Two qubits, and one mode with transverse coupling

With Pauli matrices X, Y, Z and an untruncated oscillator a, in units of a's quantum,
H = 0.5(Z₁ + Z₂) + a†a + (X₁ + 0.5X₂)(a + a†).
Bound the ground energy E from below, by sums of squares and by constraints on the ground state's moments.

Bounds are rounded outwards (lower ones down, upper ones up). Gaps and percentages come from the printed numbers, unless stated otherwise.

H is real and commutes with Z₁Z₂(−1)^(a†a). A Ritz state with up to 16 quanta gives E ≤ −2.39522800, which is S ≈ 1.40 below the uncoupled level at −1.000. Dropping the square A†A with A = X₁ + 0.5X₂ + a leaves −1.25 + 0.5(Z₁ + Z₂) − X₁X₂, so E ≥ −2.6643, a gap of 0.19 S.

Any other squares A†A may be dropped too, if what remains acts on the qubits alone. Letting A combine a, a† and qubit operators of the same symmetry gives −2.4538, closing 78% of that gap. Further terms in A, the best pair first, with the runners-up in brackets:
X₁X₂a and X₁X₂a†: −2.4104, 94% closed (in their place, the pair with Z₁Z₂a would reach about −2.4288 and that with Z₁a −2.4302).
Z₁a and Z₁a†: −2.4070, 96% closed (in their place, the pair with iY₁X₂a would reach about −2.4070 and that with Z₂a −2.4072).
iX₁Y₂a and iX₁Y₂a†: −2.4043, 97% closed (in their place, the pair with Z₂a would reach about −2.4043 and that with Y₁Y₂a −2.4063).
Z₂a and Z₂a†: −2.4034, 97% closed (in their place, the pair with iY₁X₂a would reach about −2.4034 and that with Y₁Y₂a −2.4034).

Pruned and rounded, such a certificate is H = R + Σ Qᵢⱼvᵢ†vⱼ, with Q positive semidefinite and given by its lower triangle:
v = (X₁, iY₁, X₂, iY₂, Z₁X₂, iZ₁Y₂, a, a†, X₁X₂a, X₁X₂a†),
Q = [0.603; −0.324, 0.336; 0.436, 0.045, 0.809; −0.208, 0.107, −0.16, 0.074; 0.193, −0.241, −0.1, −0.062, 0.182; −0.093, 0.117, 0.049, 0.03, −0.087, 0.044; 0.337, −0.173, 0.259, −0.117, 0.101, −0.049, 0.192; 0.337, −0.173, 0.259, −0.117, 0.101, −0.049, 0.189, 0.191; 0.303, 0.049, 0.594, −0.112, −0.086, 0.041, 0.181, 0.181, 0.441; −0.321, 0.153, −0.268, 0.112, −0.086, 0.041, −0.181, −0.181, −0.189, 0.176].
Expanding reproduces H's terms with oscillators, for example:
X₁a: 0.337 + 0.337 + 0.594 − 0.268 = 1
X₂a: 0.303 − 0.321 + 0.259 + 0.259 = 0.5
a†a: 0.192 + 0.191 + 0.441 + 0.176 = 1
iY₁a: 0.173 − 0.173 − 0.086 + 0.086 = 0
iY₂a: 0.117 − 0.117 = 0
X₁Z₂a: 0.112 − 0.112 = 0
iY₁Z₂a: −0.041 + 0.041 = 0
Z₁X₂a: −0.049 − 0.153 + 0.101 + 0.101 = 0
iZ₁Y₂a: 0.049 − 0.049 = 0
a²: 0.189 − 0.189 = 0
What remains is R = −2.415 − 0.008Z₁ + 0.006Z₂ − 0.028(X₁X₂ + Y₁Y₂) − 0.026Z₁Z₂, whose lowest eigenvalue gives E ≥ −2.447. This short version closes 81% of the first gap.

Allowing every A that is linear in the oscillator is the same as minimizing ⟨H⟩ over moments of degree 2 with all ⟨A†A⟩ ≥ 0, and gives −2.4030. An eigenstate also has ⟨[H, O]⟩ = 0, which that optimum violates. Of the most violated cases, these four gain most, with shares from unrounded bounds:
[H, X₁Z₂a] = −Z₂ − 0.5iX₁Y₂ − X₁Z₂a + iY₁Z₂a − i(X₁Y₂a² + X₁Y₂a†a) has the mean −0.21. Imposed alone, it closes 26% of what is left.
[H, Z₁X₂a] = −0.5Z₁ − iY₁X₂ − Z₁X₂a + iZ₁Y₂a − 2i(Y₁X₂a² + Y₁X₂a†a) has the mean −0.21. Imposed alone, it closes 20% of what is left.
[H, X₁X₂a²] = −X₁a − 2X₂a − 2X₁X₂a² + i(X₁Y₂a² + Y₁X₂a²) has the mean 0.20. Imposed alone, it closes 12% of what is left.
[H, iY₂a] = −0.5Z₂ − iX₁Y₂ + X₂a − iY₂a − Z₂a² − Z₂a†a has the mean 0.21. Imposed alone, it closes 10% of what is left.
A ground state has ⟨O†[H, O]⟩ ≥ 0 as well, since O cannot lower its energy. One case limits the fourth moment:
O = a²: ⟨2X₁a†²a + X₂a†²a + 2a†²a²⟩ ≤ 0.

In the table O runs over the products whose commutator fits the degree, and ⟨Oᵢ†[H, Oⱼ]⟩ is a positive matrix.
constraints | moments | lower bound | gap/S | time
degree 2: squares | 27 | −2.4030 | 0.0056 | 10 ms
and [H, O] | 27 | −2.3964 | 8.4e-4 | 10 ms
and O†[H, O] | 27 | −2.39591 | 4.9e-4 | 20 ms
degree 4: squares alone | 65 | −2.4030 | 0.0056 | 30 ms
and O†[H, O] for O = a² | 65 | −2.3994 | 0.0030 | 20 ms
and [H, O] | 65 | −2.39583 | 4.3e-4 | 20 ms
and O†[H, O] | 65 | −2.39522801* | 7.1e-9 | 90 ms
*Proved, but the solver was too inaccurate to tell whether these constraints give more.
Squares of degree 4 alone gain nothing, as their quartic terms cannot cancel. The solver's residuals are bounded with the ground state's ‖aᵏψ‖ ≤ 1.5ᵏ, which follows from taking those powers for O. Maximizing ⟨H⟩ under the last row's constraints gives E ≤ −2.3933 with no trial state.

With ⟨H⟩ held below the Ritz bound, the sixth row encloses these moments of the equal mixture of ground states:
moment | first row's optimum (uncertified) | proved
⟨Z₁⟩ | −0.227 | [−0.220, −0.210]
⟨Z₂⟩ | −0.379 | [−0.378, −0.369]
⟨X₁a⟩ | −1.402 | [−1.40, −1.38]
⟨X₂a⟩ | −1.334 | [−1.34, −1.32]
⟨a²⟩ | 2.069 | [2.04, 2.07]
⟨a†a⟩ | 2.038 | [1.99, 2.03]